Building the Kantorovich potential of three electrons on 10 sites of a square lattice

A finite lattice model has three electrons, at most one per site. The sites are A (1,0), B (0,1), C (1,1), D (2,1), E (1,2), F (2,2), G (3,2), H (3,3), J (4,3), K (5,3):

    A
  B C D
    E F G
        H J K

The Coulomb pair energy 60/r is rounded to w = 60, 42, 30, 27, 21, 19, 17, 15, 14, 13, 12, 11 at squared distances r² = 1, 2, 4, 5, 8, 10, 13, 17, 18, 20, 25, 29. The mean occupations are ρ = A 0.2, B 0.3, C 0.4, D 0.3, E 0.8, F 0.4, G 0.2, H 0.2, J 0.1, K 0.1. A plan is a mixture of configurations (lists of occupied sites) with these means, and V is the least mean repulsion of any plan. No quantum state with these occupations has less.

The pair energies are
   B  C  D  E  F  G  H  J  K
A 42 60 42 30 27 21 17 14 12
B    60 30 42 27 19 17 13 11
C       60 60 42 27 21 17 13
D          42 60 42 27 21 17
E             60 30 27 19 15
F                60 42 27 19
G                   60 42 27
H                      60 30
J                         60

Given any potential u on the sites, call a configuration's repulsion minus its sum of u its net energy. If c is the lowest of the 120 net energies, averaging gives V ≥ c + Σ u_i ρ_i. Start from the potential of ρ less the one unit of charge nearest the site (its own first), rounded: u = A 53, B 59, C 89, D 75, E 82, F 85, G 56, H 47, J 35, K 28. The lowest is CFK, with c = 74 − 89 − 85 − 28 = −128, so V ≥ −128 + 212.9 = 84.9.

If every lowest configuration has at most k electrons in a set S, but ρ(S) > k, raising u on S by δ gains δ(ρ(S) − k), until a fuller configuration ties. Each step scans many sets for an S with a large gain. It lists the configurations that are lowest, then one that ties with them soonest and its present net energy.
1. S = E has ρ = 0.8 but gets none from CFK. CEK has 1 there, at 88 − 89 − 82 − 28 = −111, so δ = 17. Now u = (53, 59, 89, 75, 99, 85, 56, 47, 35, 28), c = −128, V ≥ 98.5.
2. S = ABCDEF has ρ = 2.4 but gets 2 from CEK, CFK, DEK. AEF has 3 there, at 117 − 53 − 99 − 85 = −120, so δ = 8. Now u = (61, 67, 97, 83, 107, 93, 56, 47, 35, 28), c = −144, V ≥ 101.7.
3. S = BFGHJ has ρ = 1.2 but gets at most 1 from AEF, CEK, CFK, DEK. BEG has 2 there, at 91 − 67 − 107 − 56 = −139, so δ = 5. Now u = (61, 72, 97, 83, 107, 98, 61, 52, 40, 28), c = −149, V ≥ 102.7.
4. S = DH has ρ = 0.5 but gets none from AEF, BEG, CFJ, CFK. BDE has 1 there, at 114 − 72 − 83 − 107 = −148, so δ = 1. Now u = (61, 72, 97, 84, 107, 98, 61, 53, 40, 28), c = −149, V ≥ 103.2.
5. S = ACDG has ρ = 1.1 but gets 1 from AEF, BDE, BEG, CEH, CFJ, CFK, DEJ. AEG has 2 there, at 81 − 61 − 107 − 61 = −148, so δ = 1. Now u = (62, 72, 98, 85, 107, 98, 62, 53, 40, 28), c = −150, V ≥ 103.3.
6. S = DFGH has ρ = 1.1 but gets 1 from AEF, AEG, BDE, BEG, CEG, CEH, CFJ, CFK, DEJ. DEH has 2 there, at 96 − 85 − 107 − 53 = −149, so δ = 1. Now u = (62, 72, 98, 86, 107, 99, 63, 54, 40, 28), c = −151, V ≥ 103.4.

The lowest configurations can now be mixed into ρ, and such a plan attains the bound:
probability | configuration | repulsion | sum of u
0.2 | AEF | 30 + 27 + 60 = 117 | 268
0.2 | BDE | 30 + 42 + 42 = 114 | 265
0.1 | BEG | 42 + 19 + 30 = 91 | 242
0.1 | CEG | 60 + 27 + 30 = 117 | 268
0.1 | CEH | 60 + 21 + 27 = 108 | 259
0.1 | CFJ | 42 + 17 + 27 = 86 | 237
0.1 | CFK | 42 + 13 + 19 = 74 | 225
0.1 | DEH | 42 + 27 + 27 = 96 | 247
Hence V = 0.2·117 + 0.2·114 + 0.1·91 + 0.1·117 + 0.1·108 + 0.1·86 + 0.1·74 + 0.1·96 = 103.4, which is 49.48 below the mean field, Σ_{i<j} w_ij ρ_i ρ_j = 152.88. Relative to that 49.48, the gap was 37% initially, 9.9% after step 1, 1.4% after step 3 and 0.20% after step 5.